The transverse-field Ising model on a trivalent cage of 4 quadrilaterals and 4 pentagons, at Γ = 2

With Pauli matrices on 12 sites, H = C − Γ Σ Xᵢ and C = Σ J ZᵢZⱼ over 18 bonds:
J = 1 on the path 1–2–…–12, 1–4, 1–7, 2–8, 3–12, 5–11, 6–10, 9–12
Bound the lowest energy E₀.

Bounds are rounded outwards (lower ones down, upper ones up), and the values g(b) are rounded down before they are summed. Errors come from the printed bounds.

C is least, −14, in 4 configurations, such as {2,4,6,7,9,11} down, which frustrates 3–12, 6–7. So −14 − 12×2 = −38 ≤ E₀ ≤ −24, the energy with every X = 1. Give each site half of its bonds' energy, of size at most ½Σ|J|. Xᵢ anticommutes with that, so E₀ ≥ −12×√(2² + 1.5²) ≥ −30.000.

No off-diagonal element is positive, so E₀ ≥ min Hψ/ψ over configurations, for any ψ > 0 (Barta). Take ψ = r^(C/2) with r = 0.802. If flipping site i raises C by 2bᵢ, then Hψ/ψ = Σ g(bᵢ) with g(b) = −b/2 − 2×0.802ᵇ, which is at least −2.532 at b = 3, −2.104 at 1, −1.994 at −1, −2.378 at −3. The worst configuration at each value of C:
C | configurations | down spins of the worst | Hψ/ψ
−14 | 4 | {2,4,6,7,9,11} | 8g(3) + 4g(1) ≥ −28.672
−12 | 16 | {1,3,5,8,10} | 7g(3) + 4g(1) + g(−1) ≥ −28.134
−10 | 56 | {1,3,5,6,8,10} | 6g(3) + 4g(1) + 2g(−1) ≥ −27.596
−8 | 144 | {2,4,6,7,9} | 5g(3) + 5g(1) + g(−1) + g(−3) ≥ −27.552
−6 | 250 | {1,3,5,8} | 6g(3) + g(1) + 4g(−1) + g(−3) ≥ −27.65
−4 | 440 | {1,5,6,8,10} | 3g(3) + 6g(1) + g(−1) + 2g(−3) ≥ −26.97
−2 | 736 | {2,4,5,7} | 3g(3) + 5g(1) + g(−1) + 3g(−3) ≥ −27.244
0 | 832 | {2,4,7} | 4g(3) + 2g(1) + 2g(−1) + 4g(−3) ≥ −27.836
2 | 658 | {2,3,4,7} | 2g(3) + 3g(1) + 4g(−1) + 3g(−3) ≥ −26.486
4 | 480 | {2,4,5} | g(3) + 4g(1) + 3g(−1) + 4g(−3) ≥ −26.442
6 | 296 | {1,3} | 2g(3) + 2g(1) + 2g(−1) + 6g(−3) ≥ −27.528
8 | 112 | {1,2,3} | 3g(1) + 4g(−1) + 5g(−3) ≥ −26.178
10 | 46 | {1,2} | 2g(1) + 4g(−1) + 6g(−3) ≥ −26.452
12 | 24 | {1} | g(3) + 3g(−1) + 8g(−3) ≥ −27.538
18 | 2 | {} | 12g(−3) ≥ −28.536
So Barta's bound is E₀ ≥ −28.672.

The eigenvector certifies −26.45475 ≤ E₀ ≤ −26.45474. It has mean X ≈ 0.88, and weight ≈ 0.033 on the 4 minima of C. Optimized Barta and Rayleigh bounds, with sizes counted after symmetry, and errors from that upper end relative to the 2.45474 that it gains below −24:
  log ψ ∝ C (1 parameter): −28.644 (89%) and −26.371 (3.4%)
  a weight per bond (4 parameters): −28.144 (69%) and −26.376 (3.2%)
  + ZᵢZⱼ at distance 2 (8 parameters): −26.984 (22%) and −26.4487 (0.25%)
  + all ZᵢZⱼ (12 parameters): −26.740 (12%) and −26.4529 (0.075%)
  + any function of each bᵢ (14 parameters): −26.602 (6.0%) and −26.45403 (0.029%)
Minimizing ⟨H⟩ subject only to ⟨O†O⟩ ≥ 0 needs no enumeration. It gives −26.680 (9.2%; 38 moments) with O spanned by 1 and single Paulis, −26.680 (9.2%; 82 moments) with bond ZZ too and −26.474 (0.78%; 518 moments, 0.7 s) with all bond strings.

The two simple lower bounds at other fields, each retuned, with wC shared out among the sites and the rest bounded by C's minimum:
Γ | w | anticommutation ≥ | r | Barta ≥ | E₀ ≤
0.25 | 0.2 | −15.89 | 0.452 | −14.64 | −14.20
1 | 0.85 | −21.55 | 0.6852 | −19.32 | −17.32
3 | 1 | −40.25 | 0.8563 | −39.35 | −37.56
10 | 1 | −121.35 | 0.952 | −121.11 | −120.45